4 to 7 fermions held together by a linear potential in one dimension

N identical fermions move in the one-dimensional continuum at zero total momentum, with H = Σpᵢ²/2m + Σv(rᵢⱼ) over all pairs and v(r) = r. Units are ħ = m = 1. All have the same spin. Bound the bottom E of the spectrum for N = 4, 5 and 7.

Bounds are rounded outwards (lower ones down, upper ones up), with each boson energy in the summary rounded up. Gaps come from the printed numbers.

Pairs. At zero total momentum H is the sum over pairs of ap² + v with a = 2/N (Hall–Post), so an even pair is above that operator's lowest even level, and an odd pair above its lowest odd one. Here every pair is odd.
Stars. H is also half the sum, over each choice of a central particle, of the others moving independently around it in ap² + v with a = 1/(N − 1) (Lévy-Leblond). They must fill its levels by Pauli's rule. Let Fₙ be the sum of the lowest n, and F′ₙ the same for particles that must vanish at the centre, which see each odd level twice. A spin state with n particles then contributes [(N − n)Fₙ + nF′ₙ₋₁]/2.
Upper bounds come from determinants of oscillator orbitals, the lowest being exp(−r²/2s). With Q quanta, their internal kinetic energy is (Q + (1/2)(N − 1))/2s, and their potential energy is a sum of Talmi integrals Iₖ, the means of v in the densities r²ᵏ exp(−r²/2s). As v is concave in r², any tangent α + λr² lies above it, and that solvable problem bounds E from the same side (envelope theory).

N = 4. At a = 1/2 the even and odd levels are at least 0.808 and 1.855. So E ≥ 6 × 1.855 ≥ 11.13. At a = 1/3 the lowest states are at or above 0.706, 1.621, 2.252 and 2.834, so E ≥ 2 F′₃ = 2 × 6.076 ≥ 12.15. The determinant has Q = 6 and ⟨H⟩ = 3.75/s + (475/64)I₁ − (159/16)I₂ + (465/32)I₃ − (175/16)I₄ + (315/64)I₅. At s = 0.737, I₀, I₁, … ≈ 0.68497, 1.3699, 1.8266, 2.1919, 2.5050, 2.7834, so ⟨H⟩ ≈ 5.09 + 10.17 and E ≤ 15.26. The tangent at r = 1.84 has α ≈ 0.9200 and λ ≈ 0.2717, so E ≤ 6α + 7.5√(8λ) ≤ 16.58.

N = 5. At a = 2/5 the even and odd levels are at least 0.750 and 1.722. So E ≥ 10 × 1.722 ≥ 17.22. At a = 1/4 the lowest states are at or above 0.641, 1.472, 2.046, 2.575 and 3.036, so E ≥ 2.5 F′₄ = 2.5 × 8.094 ≥ 20.23. The determinant has Q = 10 and ⟨H⟩ ≈ 6/s + 21.37 √s. At s = 0.681, ⟨H⟩ ≈ 8.81 + 17.64 and E ≤ 26.45. The tangent at r = 1.93 has α ≈ 0.9650 and λ ≈ 0.2591, so E ≤ 10α + 12√(10λ) ≤ 28.97.

N = 7. At a = 2/7 the even and odd levels are at least 0.671 and 1.539. So E ≥ 21 × 1.539 ≥ 32.31. At a = 1/6 the lowest states are at or above 0.560, 1.286, 1.787, 2.249, 2.652, 3.038 and 3.391, so E ≥ 3.5 F′₆ = 3.5 × 13.146 ≥ 46.01. The determinant has Q = 21 and ⟨H⟩ ≈ 12/s + 51.043 √s. At s = 0.605, ⟨H⟩ ≈ 19.835 + 39.702 and E ≤ 59.54. The tangent at r = 2.09 has α ≈ 1.045 and λ ≈ 0.2392, so E ≤ 21α + 24√(14λ) ≤ 65.87.

Summary. The first bound puts every pair in the even level. The gap is between the best lower bound and the upper one, relative to the trial state's kinetic energy.
N | no Pauli rule | parity | stars | upper bound | gap
4 | 4.84 | 11.13 | 12.15 | 15.26 | 61% (stars)
5 | 7.50 | 17.22 | 20.23 | 26.45 | 71% (stars)
7 | 14.09 | 32.31 | 46.01 | 59.54 | 68% (stars)
Subtracting the energy of a Gaussian state of as many bosons proves that antisymmetry costs at least 12.15 − 4.88 = 7.27 for N = 4, 20.23 − 7.55 = 12.68 for N = 5 and 46.01 − 14.17 = 31.84 for N = 7.